Barta bounds for the 3dσ level of PO²²⁺ at R = 0.8

An electron in ℝ³ has H = −½Δ − 15/r_A − 8/r_B in atomic units, with A and B fixed 0.8 apart. With ξ = (r_A+r_B)/0.8 and η = (r_B−r_A)/0.8, 3dσ is f(ξ)g(η), where f has no node and g has 2 nodes. We enclose its energy E without any integral.

Bounds are rounded outwards (lower ones down, upper ones up). Gaps come from the printed bounds.

For E = −(25/8)p², 2r_Ar_B(H−E) acts on fg as the sum of
X = −(ξ²−1)∂² − 2ξ∂ + p²(ξ²−1) − 18.4ξ and Y = −(1−η²)∂² + 2η∂ + p²(1−η²) − 5.6η.
X's lowest eigenvalue α and Y's third β grow with p and cancel at 3dσ, so α + β ≥ 0 at some p proves E ≥ −(25/8)p². Barta's inequality, applied between the nodes, keeps them within the ranges of Xf/f and Yg/g for trial functions with the right numbers of nodes. These ratios have poles unless Xf and Yg vanish at the nodes.

From below, take p = 3.609, t = (ξ−1)/(ξ+1) in [0,1), and f = (ξ+1)^(1.5492) e^(−3.609ξ)h(t). Then Xf/f has the term (7.218×2.5492 − 18.4)ξ ≥ 0.0001256, and the rest is −12.7313 − 2.4000t − [t(1−t)²h″ + (1 − 13.3376t − 2.0984t²)h′]/h. Put h = exp(∫v dt) with v = 0.1776. That makes the rest
−12.9089 − 0.0628t + 0.4358t² − 0.0315t³,
whose turning and end values are −12.9089 at t = 0, −12.9112 at 0.07 and −12.5675 at 1. Adding the ξ term's 0.0001256, α ≥ −12.912.
Put g = (η+0.5456)(η−0.8424)exp(∫v dη) with v = ℓ + (η+0.5456)(η−0.8424)(−0.4492 − 0.2461η), where ℓ ≈ 0.8230 + 1.6118η has the least degree that makes Yg vanish at −0.5456 and 0.8424. Then Yg/g = 13.0249 − 5.6η − 13.0249η² − (1−η²)(2.9180 + 3.0735η + 1.9401η² − 1.9046η³ − 0.7731η⁴ + 0.1851η⁵ + 0.0606η⁶) + 2η(1.0294 + 1.8582η − 0.3762η² − 0.2461η³) − (−3.0219 − 5.8994η − 7.6981η² + 1.6507η³ + 0.9844η⁴), the last bracket coming from differentiating the factor (η+0.5456)(η−0.8424). That is
13.1288 − 0.7152η − 0.6325η² + 2.5751η³ + 1.2367η⁴ − 2.0898η⁵ − 0.8337η⁶ + 0.1851η⁷ + 0.0606η⁸,
whose turning and end values are 13.0046 at η = −1, 12.9138 at −0.85, 13.2347 at −0.26, 12.9135 at 0.40, 13.1269 at 0.83 and 12.9151 at 1. So β ≥ 12.913, α + β ≥ 0.001, and E ≥ −(25/8)(3.609)² ≥ −40.71. Here and below, coefficients are shown rounded, but each step and value uses the exact ones.

From above, take p = 3.57, and f = (ξ+1)^(1.57) e^(−3.57ξ)h(t). Then Xf/f has the term (7.14×2.57 − 18.4)ξ ≤ −0.0502, and the rest is −12.7798 − 2.4649t − [t(1−t)²h″ + (1 − 13.14t − 2.14t²)h′]/h. Put h = exp(∫v dt) with v = 0.16. That makes the rest
−12.9398 − 0.3881t + 0.3936t² − 0.0256t³,
whose turning and end values are −12.9398 at t = 0, −13.0388 at 0.52 and −12.9599 at 1. Adding the ξ term's −0.0502, α ≤ −12.990.
Put g = (η+0.51)(η−0.84)exp(∫v dη) with v = ℓ + (η+0.51)(η−0.84)(−0.5 − 0.09η), where ℓ ≈ 0.8301 + 1.5267η has the least degree that makes Yg vanish at −0.51 and 0.84. Then Yg/g = 12.7449 − 5.6η − 12.7449η² − (1−η²)(2.8208 + 2.6732η + 1.7416η² − 1.8155η³ − 0.0903η⁴ + 0.0847η⁵ + 0.0081η⁶) + 2η(1.0443 + 1.7303η − 0.4703η² − 0.09η³) − (−3.0597 − 6.2686η − 6.7968η² + 1.9406η³ + 0.36η⁴)
= 12.9838 + 0.0839η − 1.4083η² + 1.6074η³ + 1.2918η⁴ − 1.9001η⁵ − 0.0984η⁶ + 0.0847η⁷ + 0.0081η⁸,
whose turning and end values are 12.9012 at η = −1, 12.2821 at −0.75, 12.9851 at 0.03, 12.8920 at 0.61, 12.8920 at 0.63 and 12.6530 at 1. So β ≤ 12.986, α + β ≤ −0.004, and E ≤ −(25/8)(3.57)² ≤ −39.82.

At p = 3.609, α's floor −12.912 becomes −15.14 without the coefficient 0.1776. At p = 3.609, β's floor 12.913 becomes 12.77 with the node −0.5456 at −0.5956, 12.40 with the node −0.5456 at −0.4956, 8.08 with the node 0.8424 at 0.7924, 9.35 with the node 0.8424 at 0.8924, 12.25 without the coefficient −0.4492 and 12.53 without the coefficient −0.2461. Without (ξ+1)^(1.5492), Xf/f would fall like −11.182ξ and give no bound.

Tuning p, the nodes and the polynomials in the two exponents, of the listed degrees in t and η, gives these bounds on E. It starts from a fit to the finite-difference results below. The slack is how far the floors lie under α and β at the true p.
degrees | lower | upper | gap/(−E) | slack under α, β | time
0, 2 | −48.6 | −36.8 | 29% | 2, 0.7 | 0.2 s
0, 3 | −46.7 | −39.4 | 18% | 2, 0.2 | 0.1 s
1, 4 | −40.70 | −40.05 | 1.6% | 0.002, 0.08 | 0.2 s
1, 5 | −40.49 | −40.34 | 0.37% | 0.002, 0.01 | 0.2 s
2, 6 | −40.480 | −40.422 | 0.14% | 0.0002, 0.01 | 0.2 s
3, 8 | −40.4436 | −40.4394 | 0.010% | <10⁻⁶, 0.0007 | 0.2 s
4, 10 | −40.44137 | −40.44111 | 0.00064% | <10⁻⁶, 4×10⁻⁵ | 0.3 s

Finite differences, uncertified, give E ≈ −40.4412 and α = −β ≈ −12.94, with g vanishing at η ≈ −0.547 and 0.842.